Two-electron density-matrix bounds for quintet RuS at 3 Å, (14e, 10o)

The bond is stretched from 2.10 to 3 Å. H is the Coulomb Hamiltonian of 14 electrons in the 10 natural orbitals of a ⁵A₁ CASSCF/def2-SVP (core potential on Ru) solution, with 9 inner orbitals (5 a₁, 2 b₁, 2 b₂) kept full. This finite model is defined by its integrals in double precision, and its lower bounds say nothing about the continuum.

Orbitals (C2v labels; main atomic weights):
1 (a₁): S 3sσ
2 (a₁): Ru 4d
3 (a₁): σ; S 3p 77%, Ru 5s 17%
4 (b₁): S 3pπ
5 (b₂): Ru 4dπ
6 (b₂): S 3pπ
7 (b₁): Ru 4dπ
8 (a₁): Ru 4d
9 (a₂): Ru 4dδ
10 (a₁): σ*; Ru 5s 68%, S 3p 20%, non-valence 10%

The determinant Φ with occupations |2222211110⟩ and unpaired spins up lies at −491.4526 hartree. E is H's lowest quintet eigenvalue, in millihartree (mEh) from there, and −E will be called the correlation energy. How closely does each positivity condition bound E, and what does it forbid?

Energy bounds are rounded outwards (lower ones down, upper ones up). The gaps and percentages that follow come from the printed numbers, and are rounded down where marked ≥.

⟨H⟩ is linear in the one- and two-electron density matrices (the moments), so its minimum under conditions that every state obeys is a lower bound, here certified in interval arithmetic. The minimizing moments are called the optimum. With annihilators a, occupations n = a†a and their total N, ⟨B†B⟩ ≥ 0 for any linear combination B of monomials aa (D), a†a† (Q) or a†a (G). For aaa (T1) or a†aa (T2), the three-electron terms cancel in ⟨B†B + BB†⟩ ≥ 0. T2′ is ⟨B†B + CC†⟩ ≥ 0, where C is of type a†aa and B adds single annihilators to it. The moments are averaged over the quintet (Ψ's below, too), and obey the sum rules ⟨S²⟩ = 6 and ⟨X(N − 14)⟩ = 0 for X = 1 or a†a. So the 14 electrons form 25 singlet and 66 triplet pairs, and the 6 holes 3 and 12. The 755 distinct moments fill blocks of these sizes.
operators | A₁ | A₂ | B₁ | B₂
D, Q, spin 0 | 22 | 9 | 12 | 12
D, Q, spin 1 | 12 | 9 | 12 | 12
G, spin 0 | 34 | 18 | 24 | 24
G, spin 1 | 34 | 18 | 24 | 24
T1, spin 1/2 | 93 | 73 | 82 | 82
T1, spin 3/2 | 24 | 32 | 32 | 32
T2, spin 1/2 | 284 | 220 | 248 | 248
T2, spin 3/2 | 117 | 105 | 114 | 114

H couples Φ by V = 18 mEh to a function with occupations |2221122110⟩ that lies Δ = 51 above it, so those two alone reach about Δ/2 − √(V² + Δ²/4) = −5.7. Full CI (576 ⁵A₁ functions) gives a state Ψ with the leading weights |2222211110⟩ 0.800, |2221122110⟩ 0.076, |2202211112⟩ 0.024, |2121122210⟩ 0.020, |2212211111⟩ 0.020, |2121221120⟩ 0.015 and occupations 1.999, 1.940, 1.902, 1.874, 1.871, 1.131, 1.122, 1.034, 1.031, 0.095. Another quintet lies only about 3.3 mEh higher, so an optimum may resemble a mixture of states more than Ψ. Ψ proves E ≤ −32.07 and is numerically exact, so a lower bound's gap to that is its own slack. Among cheaper upper bounds, CISD (124 functions) gives −29.8, CISDT (368 functions) gives −31.17 and CISDTQ (549 functions) gives −31.90, with excitations counted by orbital occupations.

In the ladder, Pauli caps each spin orbital at one electron. An eigenvalue is the least value of a condition's mean square over B with coefficients of norm 1, and the last column has those below −10⁻⁵ of the next two conditions, at each optimum.
conditions | E ≥ | gap | gap over −E | seconds | eigenvalues
D | −15992 | 15959.93 | 49766% | 0.1 | Q −6.0, G −42
D+Pauli | −13120 | 13087.93 | 40811% | 0.2 | Q −1.0, G −11
DQ | −1392 | 1359.93 | 4241% | 0.3 | G −2.0, T1 −0.50
DG | −182.2 | 150.13 | 468% | 0.3 | Q −0.42, T1 −0.36
DQG | −63.8 | 31.73 | 99% | 0.4 | T1 −0.035, T2 −0.11
DQG+T1 | −60.7 | 28.63 | 89% | 0.8 | T2 −0.10, T2′ −0.10
DQG+T2 | −41.97 | 9.90 | 31% | 6.5 | T1 −0.0018, T2′ −0.014
DQG+T1+T2 | −41.95 | 9.88 | 31% | 7.4 | T2′ −0.014
DQG+T1+T2′ | −39.72 | 7.65 | 24% | 7.9 | –

D alone lets orbital 9 [Ru 4dδ] hold 6.99 electrons, and Pauli closes 18% of the D gap.

The D+Pauli optimum violates Q, for example on orbital 9 [Ru 4dδ]. For B = a†₉↑a†₉↓, B†B = (1−n₉↑)(1−n₉↓) = 1 − n₉↑ − n₉↓ + n₉↑n₉↓ has the rounded mean 0.000 in Ψ, but −1.000 in that optimum. In all, Q closes 90% of the D+Pauli gap. Imposing this inequality alone gives E ≥ −13080, or 0.3% of the gain from Q.

The DQ optimum violates G, for example on orbitals 6 [S 3pπ] and 7 [Ru 4dπ]. For B = a†₆↑a₇↑, B†B = (1−n₆↑)n₇↑ = n₇↑ − n₆↑n₇↑ has the mean 0.155 in Ψ, but −0.739 in that optimum. In all, G closes 98% of the DQ gap. Imposing this inequality alone gains next to nothing. All of G on these 2 orbitals gains next to nothing.

Q closes 79% of the DG gap. Its eigenvalue −0.42 at that optimum belongs to B = 0.46 a†₆↑a†₆↓ + 0.41 a†₄↑a†₄↓ − 0.41 a†₈↑a†₈↓ + 0.32 a†₁↑a†₁↓ − 0.31 a†₉↑a†₉↓ + …

The DQG optimum violates T1, for example on orbitals 2 [Ru 4d], 3 [σ] and 10 [σ*]. For B = a₁₀↑a₃↑a₂↓ (braces are anticommutators), {B†, B} = n₂↓n₃↑n₁₀↑ + (1−n₂↓)(1−n₃↑)(1−n₁₀↑) = 1 − n₂↓ − n₃↑ − n₁₀↑ + n₂↓n₃↑ + n₂↓n₁₀↑ + n₃↑n₁₀↑ has the mean 0.010 in Ψ, but −0.008 in that optimum. In all, T1 closes 9.8% of the DQG gap. Imposing this inequality alone gains next to nothing. All of T1 on these 3 orbitals gains next to nothing.

The DQG optimum violates T2, for example on orbitals 3 [σ], 5 [Ru 4dπ], 6 [S 3pπ] and 10 [σ*]. Take B₁ = a†₅↓a₁₀↑a₃↓ and B₂ = a†₆↓a₁₀↑a₃↓.
rounded mean of | Ψ | DQG
{B₁†, B₁} = n₃↓(1−n₅↓)n₁₀↑ + (1−n₃↓)n₅↓(1−n₁₀↑) = n₅↓ − n₃↓n₅↓ + n₃↓n₁₀↑ − n₅↓n₁₀↑ | 0.009 | 0.011
{B₂†, B₂} = n₃↓(1−n₆↓)n₁₀↑ + (1−n₃↓)n₆↓(1−n₁₀↑) | 0.011 | 0.007
{B₁†, B₂} = −[n₃↓n₁₀↑ − (1−n₃↓)(1−n₁₀↑)]a†₆↓a₅↓ = (1 − n₃↓ − n₁₀↑)a†₆↓a₅↓ | −0.001 | −0.023
In the last column the cross term's size exceeds the Cauchy–Schwarz limit √(0.011×0.007) = 0.009. For B = B₁ + B₂, ⟨B†B + BB†⟩ = 0.011 + 0.007 − 2×0.023 = −0.028, against 0.018 in Ψ. In all, T2 closes 69% of the DQG gap. Imposing this 2×2 block alone gains next to nothing. All of T2 on these 4 orbitals gives E ≥ −63.2, or 2.7% of the gain from T2.

The DQG+T1 optimum violates T2, for example on orbitals 4 [S 3pπ], 5, 7 [Ru 4dπ], 8 [Ru 4d] and 9 [Ru 4dδ]. Take B₁ = a†₉↓a₈↓a₄↑, B₂ = a†₉↑a₈↑a₄↑, B₃ = a†₅↓a₇↓a₄↑ and B₄ = a†₅↑a₇↑a₄↑.
rounded mean of | Ψ | DQG+T1
{B₁†, B₁} = n₄↑n₈↓(1−n₉↓) + (1−n₄↑)(1−n₈↓)n₉↓ = n₉↓ + n₄↑n₈↓ − n₄↑n₉↓ − n₈↓n₉↓ | 0.1721 | 0.1587
{B₂†, B₂} = n₄↑n₈↑(1−n₉↑) + (1−n₄↑)(1−n₈↑)n₉↑ | 0.1707 | 0.1477
{B₃†, B₃} = n₄↑(1−n₅↓)n₇↓ + (1−n₄↑)n₅↓(1−n₇↓) | 0.0459 | 0.1227
{B₄†, B₄} = n₄↑(1−n₅↑)n₇↑ + (1−n₄↑)n₅↑(1−n₇↑) | 0.0322 | 0.0583
{B₁†, B₂} = −[n₄↑ + (1−n₄↑)]a†₈↓a†₉↑a₉↓a₈↑ = −a†₈↓a†₉↑a₉↓a₈↑ | −0.1552 | −0.0804
{B₁†, B₃} = [n₄↑ + (1−n₄↑)]a†₅↓a†₈↓a₉↓a₇↓ = a†₅↓a†₈↓a₉↓a₇↓ | 0.0017 | −0.0384
{B₁†, B₄} = [n₄↑ + (1−n₄↑)]a†₅↑a†₈↓a₉↓a₇↑ = a†₅↑a†₈↓a₉↓a₇↑ | 0.0009 | −0.0192
{B₂†, B₃} = [n₄↑ + (1−n₄↑)]a†₅↓a†₈↑a₉↑a₇↓ = a†₅↓a†₈↑a₉↑a₇↓ | 0.0009 | −0.0192
{B₂†, B₄} = [n₄↑ + (1−n₄↑)]a†₅↑a†₈↑a₉↑a₇↑ = a†₅↑a†₈↑a₉↑a₇↑ | 0.0017 | −0.0384
{B₃†, B₄} = −[n₄↑ + (1−n₄↑)]a†₅↑a†₇↓a₇↑a₅↓ = −a†₅↑a†₇↓a₇↑a₅↓ | −0.0015 | −0.0419
For B = 2B₁ + 2B₂ + 2B₃ + 3B₄, the last column gives ⟨B†B + BB†⟩ = 4×0.1587 + 4×0.1477 + 4×0.1227 + 9×0.0583 − 8×0.0804 − 8×0.0384 − 12×0.0192 − 8×0.0192 − 12×0.0384 − 12×0.0419 = −0.0569, against 0.6370 in Ψ. In all, T2 closes 65% of the DQG+T1 gap. Imposing this 4×4 block alone gains next to nothing. All of T2 on these 5 orbitals gains next to nothing.

T2′ closes 23% of the DQG+T1+T2 gap. Its eigenvalue −0.014 at that optimum belongs to B = 0.76 a₁₀↑ − 0.16 a₃↑ + 0.13 n₃↓a₃↑ − 0.13 a†₃↓a₁₀↓a₃↑ − 0.12 n₁₀↓a₁₀↑ + …

The optima's moments, here and above, are uncertified. In this selection, n with no arrow counts both spins, and S is an orbital's spin.
rounded mean of | Ψ | DQG+T1+T2′ | DQG+T1 | DQG | DQ
n₁ | 1.999 | 1.999 | 1.998 | 1.999 | 1.998
n₂ | 1.940 | 1.589 | 1.479 | 1.495 | 1.681
n₃ | 1.902 | 1.841 | 1.828 | 1.812 | 1.433
n₄ | 1.874 | 1.671 | 1.624 | 1.638 | 1.002
n₅ | 1.871 | 1.586 | 1.512 | 1.502 | 1.955
n₆ | 1.131 | 1.350 | 1.389 | 1.388 | 1.030
n₇ | 1.122 | 1.306 | 1.343 | 1.337 | 1.018
n₈ | 1.034 | 1.234 | 1.293 | 1.311 | 1.343
n₉ | 1.031 | 1.271 | 1.340 | 1.335 | 1.000
n₁₀ | 0.095 | 0.153 | 0.193 | 0.183 | 1.540
a†₁₀↑a†₁₀↓a₃↓a₃↑ | −0.164 | −0.174 | −0.198 | −0.220 | 0.000
a†₁₀↑a†₁₀↓a₁↓a₁↑ | −0.015 | −0.014 | −0.017 | −0.016 | 0.000
a†₁₀↑a†₁₀↓a₂↓a₂↑ | −0.012 | −0.014 | −0.031 | −0.037 | 0.000
S₈·S₉ | 0.233 | 0.138 | 0.121 | 0.120 | 0.005
S₇·S₈ | 0.216 | 0.126 | 0.105 | 0.099 | −0.008

So −39.72 ≤ E ≤ −32.07. CISD provably holds at least 29.8/63.8 ≥ 46.7% of the correlation energy by DQG, and 29.8/39.72 ≥ 75.0% by DQG+T1+T2′.